Two-dimensional H₂⁺ at a bond length of 1.5, odd in z: a short moment bootstrap, with its complete proof

An electron moves in the xz plane around two fixed nuclei on the z axis: A, of charge 1, at z = −0.75, and B, of charge 1, at z = 0.75. Its distances are a from A and b from B. E is the lowest level that is odd in z. In atomic units, without the constant Coulomb energy between A and B,
  H = −∇²/2 + V, with V = −1/a − 1/b.
A large variational calculation gives E ≈ −2.31016 (computed), and the continuum for this symmetry starts at 0. The task is to bound E from below without a basis set, by a proof that can be checked by hand.

The configurations are |a − b| ≤ 1.5 ≤ a + b. Let c = (a² + b² − 2.25)/(2ab), the cosine of the angle between the directions to A and B. Also z = (a² − b²)/3. The lowest state is unique and has no nodes beyond those that its symmetry forces, so it is χ times a function of a and b that is symmetric in a and b, where χ = z. As ∇²χ = 0, ∇²(χf) = χΔf, where Δf = ∇²f + 2∇χ·∇f/χ. Then
  |∇a|² = 1, |∇b|² = 1, ∇a·∇b = c, Δa = 3/(2az) + 3/a, Δb = 3/b − 3/(2bz).

Let ψ be the lowest state, ⟨X⟩ the mean of X with weight |ψ|², and g = ∇ ln(ψ/χ). For any function f, ⟨f(H − E)⟩ = 0, which after integrating by parts reads
  ⟨f|g|²/2 + f(V − E) − Δf/4⟩ = 0.
For any vector field Y, integrating by parts gives
  ⟨Y·g + div Y/2⟩ = 0,
where div includes the weight |χ|², so that div(h∇v) = ∇h·∇v + hΔv. Here Y and ∇f must stay bounded near the charges, have no jumps, and grow at most like a power, so that no boundary term is left. The bootstrap keeps a few of these identities, forgets that they come from a wave function, and allows any probability distribution of the configuration and of g that satisfies them. The bound is the lowest energy of any allowed distribution. An identity that this distribution already satisfies can't improve it alone. One that it violates may not either, if other distributions tie with it. To prove a bound, add the identities with multipliers, so that f and Y become sums. Completing the square in g gives
  ⟨f(V − E) − Δf/4 + div Y/2 − |Y|²/(2f)⟩ ≤ 0, provided that f ≥ 0.
So if the function in these brackets is nowhere negative with E₀ in place of E, then (E − E₀)⟨f⟩ ≥ 0, and E ≥ E₀. “Proved” means that this was verified rigorously for all configurations by Bernstein subdivision. Proved bounds are rounded outwards. Limits are for ε → 0⁺, and a vanishing probability can still add to a mean that is large there. The distributions are rounded, so they meet even the kept identities only to within about 3% of their terms.

Each round scans a list of 10 simple identities for single additions, taking each f with its matching Y. It also looks for groups, by adding all the identities up to some degree and, if they gain, dropping the least useful in turn. It sets aside additions that gain too little, are numerically doubtful, or would make more than 7 identities in all. Of the rest it keeps the one with the largest estimate of ln(old gap/new gap)/(n + 1), even if another has a better bound. Here n is the number of identities added, and the gap is to the computed E. Any other additions shown are picked afterwards, and only if their bounds are worse and don't nearly tie. The tests on the distributions also come afterwards, and play no part in the choice.

Start with (1) and (2):
  (1) f = 1: ⟨|g|²⟩/2 − ⟨1/a⟩ − ⟨1/b⟩ − E = 0.
  (2) Y = ∇a + ∇b: ⟨∇a·g⟩ + ⟨∇b·g⟩ + 3⟨1/(az)⟩/4 − 3⟨1/(bz)⟩/4 + 3⟨1/a⟩/2 + 3⟨1/b⟩/2 = 0.
With f = 1 and Y = 2∇a + 2∇b, E ≥ −8 is proved.
The allowed distribution with the lowest energy is about this one (computed), which no wave function has:
  probability 1 at a = 1/ε + 1.5, b = 1/ε (far away, on the axis, on the side of B), with g = −2∇a − 2∇b
  probability 16ε at a = 1.5 + ε, b = ε (at B), with g = −2∇a − 2∇b

Round 1. Some of the candidate identities, tested on this distribution with E = −8:
  (3) f = a² + b²: ⟨(a² + b²)|g|²⟩/2 − 4 − ⟨a²/b⟩ − ⟨a⟩ − ⟨b²/a⟩ − ⟨b⟩ − E⟨a² + b²⟩ = 0.
    Here the left side tends to +∞.
  (4) Y = a²∇b + b²∇a: ⟨b²∇a·g⟩ + ⟨a²∇b·g⟩ − 3⟨a²/(bz)⟩/4 + 3⟨b²/(az)⟩/4 + 3⟨a²/b⟩/2 + 3⟨b²/a⟩/2 + ⟨ac⟩ + ⟨bc⟩ = 0.
    Here the left side tends to −∞.
  (5) Y = a²∇a + b²∇b: ⟨a²∇a·g⟩ + ⟨b²∇b·g⟩ + 3⟨a/z⟩/4 − 3⟨b/z⟩/4 + 5⟨a⟩/2 + 5⟨b⟩/2 = 0.
    Here the left side tends to −∞.
  (6) f = a + b: ⟨(a + b)|g|²⟩/2 − 3⟨1/(az)⟩/8 + 3⟨1/(bz)⟩/8 − 3⟨1/a⟩/4 − 3⟨1/b⟩/4 − 2 − ⟨a/b⟩ − ⟨b/a⟩ − E⟨a + b⟩ = 0.
    Here the left side tends to +∞.
  (7) Y = a∇b + b∇a: ⟨b∇a·g⟩ + ⟨a∇b·g⟩ − 3⟨a/(bz)⟩/4 + 3⟨b/(az)⟩/4 + 3⟨a/b⟩/2 + 3⟨b/a⟩/2 + ⟨c⟩ = 0.
    Here the left side tends to −∞.
  (8) f = ab: ⟨ab|g|²⟩/2 + 3⟨a/(bz)⟩/8 − 3⟨b/(az)⟩/8 − 3⟨a/b⟩/4 − 3⟨b/a⟩/4 − ⟨a⟩ − ⟨b⟩ − ⟨c⟩/2 − E⟨ab⟩ = 0.
    Here the left side tends to +∞.
  (9) Y = ab∇a + ab∇b: ⟨ab∇a·g⟩ + ⟨ab∇b·g⟩ − 3⟨a/z⟩/4 + 3⟨b/z⟩/4 + ⟨a(4 + c)⟩/2 + ⟨b(4 + c)⟩/2 = 0.
    Here the left side tends to −∞.
Adding identities to those kept so far would give (computed):
  (3), (4) and (5): E ≥ −2.7
  (6) and (7): E ≥ −2.5
  (8) and (9): E ≥ −4.3
Keep (6) and (7). Leaving one of them out would give, for example (computed):
  (6) alone: E ≥ −4.1
With none left out, the optimum is near f = 1 + 0.884a + 0.884b and Y = (3.13 + 1.34b)∇a + (3.13 + 1.34a)∇b. To more digits, its bound is −2.47.
The search goes on, and adds identities in one more round. A short proof is then sought for each round in turn, from the last back, and this is the latest round that gives one. The best bound proved along the way, by Bernstein subdivision, is E ≥ −2.405, with f = 1 + 0.45a + 0.45b + 0.19a² + 0.19b² and Y = (2.79 + 0.57b + 0.06a² + 0.35b²)∇a + (2.79 + 0.57a + 0.35a² + 0.06b²)∇b.

For a short proof, settle for E₀ = −2.5. Try larger and larger scales for the multipliers, rounding them to whole numbers one at a time and optimizing the rest again. The shortest proof found has f = 11 + 10a + 10b and Y = (35 + 15b)∇a + (35 + 15a)∇b. Then
  Δf = 15/(az) − 15/(bz) + 30/a + 30/b
  div Y = 105/(2az) − 105/(2bz) − 45a/(2bz) + 105/a + 45b/(2az) + 105/b + 45a/b + 45b/a + 30c
  |Y|² = (35 + 15b)² + (35 + 15a)² + 2c(35 + 15a)(35 + 15b)
  U = f(V − E₀) − Δf/4 + div Y/2 = 22.5/(az) − 22.5/(bz) − 11.25a/(bz) + 34/a + 11.25b/(az) + 34/b + 7.5 + 12.5a/b + 12.5b/a + 25a + 25b + 15c
No term of f is negative, so it remains to show that 2fU ≥ |Y|². Multiply by D = 4ab(a + b), which is positive:
  2DU = −540 − 405a − 405b + 272a² + 544ab + 272b² + 160a³ + 220a²b + 220ab² + 160b³ + 200a³b + 400a²b² + 200ab³
  D|Y|² = −11025a − 11025b − 4725a² − 9450ab − 4725b² + 4900a³ + 12675a²b + 12675ab² + 4900b³ + 2100a⁴ + 8400a³b + 12600a²b² + 8400ab³ + 2100b⁴ + 1800a⁴b + 1800a³b² + 1800a²b³ + 1800ab⁴
  N = D(2fU − |Y|²) = −5940 + 1170a + 1170b + 3667a² + 7334ab + 3667b² − 420a³ − 2095a²b − 2095ab² − 420b³ − 500a⁴ − 2400a³b − 3800a²b² − 2400ab³ − 500b⁴ + 200a⁴b + 4200a³b² + 4200a²b³ + 200ab⁴
Using the symmetry, put a = 3/4 + 3v/4 + w and b = 3/4 − 3v/4 + w, with 0 ≤ v ≤ 1 and w ≥ 0. Then
  32N = 31824 + 434424w − 82755v² + 258416w² − 412740v²w + 501440w³ + 54675v⁴ − 619200v²w² + 748800w⁴ + 72900v⁴w − 288000v²w³ + 281600w⁵
    = 2000w(3w − v²)²(41w + 39v²) + 500(3 − 4v²)²(7 + 50w²) + 5(1 − v²)(16 + 83568w + 265v² + 6640w² + 1020v²w + 99600w³ + 2800v²w² + 15600v⁴w) + 244 + 16584w + 216w² + 3440w³ + 10800w⁴ + 281600w⁵
In the final forms, every term is a product of squares and of factors that are nonnegative in the allowed ranges, so N ≥ 0 everywhere, and E ≥ −2.5.